Boundary terms in a cluster bound for the Hubbard model on the checkerboard lattice at n = 1

Spin-½ electrons move on an infinite two-dimensional lattice with sites A and B in each cell. Each cell's bonds, with the far end's cell offset in brackets, are of two types:
  α (sides): A–B, A–B(1,0), B–A(0,1), A–B(1,−1), with t = 1
  β (diagonals): A–A(1,0), B–B(0,1), with t = 0.25
Each site has six bonds.

  H = −Σ_bonds t T_ij + Σ_sites U d_i,

with T_ij = Σ_σ (c†_iσ c_jσ + h.c.), n_i = n_i↑ + n_i↓ and d_i = n_i↑ n_i↓. Here U = 2. There is n = 1 electron per site, and e is the ground-state energy per site.

Take the cluster A01 A02 B10 A11 B11 A12, with sites numbered 1 to 6 in that order. Sites are named by position, so B10 is site B of cell (1,0). Which equalities between the means of equivalent operators raise its lower bound on e most, starting from equal weights?

Bounds are rounded outwards (lower ones down, upper ones up). Gaps and percentages come from the printed numbers.

Averaging a ground state over the lattice's symmetries keeps its energy and gives equivalent terms equal means. All sites are equivalent. So if a cluster operator h has the same total coefficient, for each type of term, as one cell of H − μ Σ n_i, then 2e − 2μ = ⟨h⟩, which is at least the lowest level λ of h over all sectors of particle number and Sᶻ. Each bound has its own best μ, and a cluster's means refer to a mixture of the lowest states of h with the right density. The cluster has the bonds α 13 15 25 34 45 56, β 14 26 35. Equal weights give
  h = −(2/3)(T_13 + T_15 + T_25 + T_34 + T_45 + T_56) − (1/6)(T_14 + T_26 + T_35) + (2/3)(d_1 + d_2 + d_3 + d_4 + d_5 + d_6) − μ[(1/3)(n_1 + n_2 + n_3 + n_4 + n_5 + n_6)],
and e ≥ −1.7461 at μ ≈ 1.85. The largest sector has 400 states. Some of the means that should agree are (uncertified)
  d_1 0.160, d_2 0.186, d_3 0.160, d_5 0.188;
  T_13 1.230, T_15 0.636, T_25 1.223;
  T_14 0.021, T_26 0.163, T_35 0.207;
  n_1 1.011, n_2 1.082, n_3 0.889, n_5 0.926.

Upper bounds come from trial states. Uncorrelated sites, filled at random so as to minimize just the on-site terms, have energy 0. A Hartree–Fock state (local spins up to 0.09, hardly any net spin) gives e ≤ −1.1668. Separate strips holding 7/9 of the bonds, in matrix-product states of bond dimension 50, give e ≤ −1.0166. A gap is the distance from a lower bound to −1.1668, relative to the energy 1.1668 gained over the uncorrelated sites.

If operators F and G are equivalent in the lattice, a multiple of F − G may be added to h, and the best one forces ⟨F⟩ = ⟨G⟩. Below, operators are averaged over the permutations generated by (1 4)(2 6). We write S_i for the spin at i, X_ij = Σ_σ (c†_iσ c_jσ + h.c.) n_i,−σ, Y_ij = Σ_σ (c†_iσ c_jσ + h.c.)(n_i,−σ − n_j,−σ)² and S_ij = ½ c†_i σ c_j + h.c. (σ being the Pauli matrices). For the five types of operator whose means disagree most, among simple ones on up to three orbitals, imposing just the most violated relation gives
  n_2 T_56 − n_3 T_15, with mean 0.757: e ≥ −1.6615;
  T_13 − T_15, with mean 0.594: e ≥ −1.6595;
  Y_13 − Y_15, with mean 0.565: e ≥ −1.6657;
  n_1 T_56 − n_2 T_45, with mean 0.539: e ≥ −1.6997;
  n_1 T_25 − n_2 T_15, with mean 0.539: e ≥ −1.6997.
Each step below makes such trials and keeps the best, reoptimizing all coefficients. An arrow is a translation, and ~ another symmetry.
step | F | G | their sites | ⟨F⟩, ⟨G⟩ before | both after | lower bound | its rise as a share of the starting gap
1 | T_13 | T_15 | A01 B10 ~ A01 B11 | 1.230, 0.636 | 0.959 | −1.6595 | 15%
2 | X_26 | X_53 | A02 A12 ~ B11 B10 | 0.298, 0.105 | 0.169 | −1.6351 | 4.2%
3 | n_2 n_6 | n_1 n_4 | A02 A12 → A01 A11 | 1.111, 0.879 | 0.989 | −1.6228 | 2.1%
4 | S_3·S_14 | S_5·S_26 | B10 A01 A11 → B11 A02 A12 | −0.080, −0.214 | −0.190 | −1.6177 | 0.9%
5 | d_5 T_13 | d_3 T_15 | B11 A01 B10 ~ B10 A01 B11 | 0.182, 0.084 | 0.157 | −1.6091 | 1.5%
6 | n_1 T_45 | n_5 T_13 | A01 A11 B11 ~ B11 A01 B10 | 1.002, 0.883 | 0.961 | −1.6031 | 1.0%
7 | d_5 | d_2 | B11 ~ A02 | 0.221, 0.110 | 0.199 | −1.5817 | 3.7%
8 | X_14 | X_35 | A01 A11 ~ B10 B11 | 0.247, 0.025 | 0.098 | −1.5707 | 1.9%
9 | n_3 T_15 | n_1 T_45 | B10 A01 B11 ~ A01 A11 B11 | 0.969, 0.902 | 0.918 | −1.5676 | 0.5%

At step 7 the largest mismatch, 0.143 between n_1 n_3 n_5 and n_1 n_4 n_5, would have gained 0.0071, against 0.0214 for the one kept. Steps 2, 3, 4, 5, 6, 8 and 9 bring in operators that h did not contain. Rounded to three decimals, the final certificate, at μ = 1.468, adds to h
  1.173(T_13 − T_15) + 0.247(X_26 − X_53) + 0.267(n_2 n_6 − n_1 n_4) + 0.291(S_3·S_14 − S_5·S_26) + 0.513(d_5 T_13 − d_3 T_15) + 0.644(n_1 T_45 − n_5 T_13) + 0.729(d_5 − d_2) + 0.128(X_14 − X_35) + 0.173(n_3 T_15 − n_1 T_45).
With 0, 1, 2, … electrons the lowest levels are about 0.00, −2.60, −4.88, −5.56, −6.053, −6.071, −6.071, −6.071, −6.060, −5.79, −5.50, −3.95, −1.87. The proved minimum gives e ≥ [−6.0715 + 1.468 × 2]/2 ≥ −1.5678. A separate certificate, not shown, has less rounded coefficients, and its own minimum over all particle numbers gives −1.5676.

Optimizing the weights of H's terms imposes 10 relations and gives −1.5639. Whole families, with P_ij = c†_i↑ c†_i↓ c_j↓ c_j↑ + h.c. and R_kij = c†_k↑ c†_k↓ (c_i↓ c_j↑ + c_j↓ c_i↑) + h.c., add to that:
family | more relations | lower bound | share of that gap closed
+ X_ij | 10 | −1.5481 | 4.0%
+ S_i·S_j | 4 | −1.5498 | 3.6%
+ d_k S_i·S_j | 12 | −1.5502 | 3.5%
+ d_k T_ij | 12 | −1.5505 | 3.4%
+ n_k S_i·S_j | 12 | −1.5506 | 3.3%
+ P_ij | 4 | −1.5527 | 2.8%
+ R_kij | 12 | −1.5532 | 2.7%
+ S_k·S_ij | 12 | −1.5535 | 2.6%
+ n_i n_j | 4 | −1.5553 | 2.2%
+ n_i d_j | 10 | −1.5555 | 2.1%
+ n_k n_i n_j | 4 | −1.5569 | 1.8%
+ n_k T_ij | 12 | −1.5581 | 1.5%
+ d_i d_j | 4 | −1.5584 | 1.4%
+ the families on up to two orbitals together | 40 | −1.5403 | 5.9%
+ the families on up to three orbitals together | 116 | −1.5402 | 6.0%
The first eight families' largest mismatches at the optimized weights are X_14 0.218 against X_53 0.021; S_1·S_4 0.094 against S_3·S_5 −0.00004; d_5 S_1·S_4 0.013 against d_1 S_3·S_5 −0.011; d_5 T_13 0.174 against d_1 T_34 0.127; n_5 S_1·S_4 0.095 against n_1 S_3·S_5 −0.004; P_35 −0.002 against P_14 −0.126; R_135 0.241 against R_526 0.181; S_1·S_35 −0.169 against S_5·S_26 −0.240.
The family Y_ij, with four relations, gains next to nothing alone and has no row. The last row took 27 s from a warm start, and the nine chosen relations reach 87% of its gain over their starting point.

The gap 0.3734 of the best bound splits among the terms of H by the difference of their uncertified means:
term | coefficient per site | mean in the bound | in the best trial state | part of the gap
d_i | 2 | 0.20928 | 0.24121 | 0.0639
T_ij on α bonds | −2 | 0.97935 | 0.79147 | 0.3758
T_ij on β bonds | −0.25 | 0.00000 | 0.26527 | −0.0663

Result: −1.5402 ≤ e ≤ −1.1668, a gap of 32%. The lower bound comes from adding the families on up to three orbitals together, by a separate certificate that is not shown.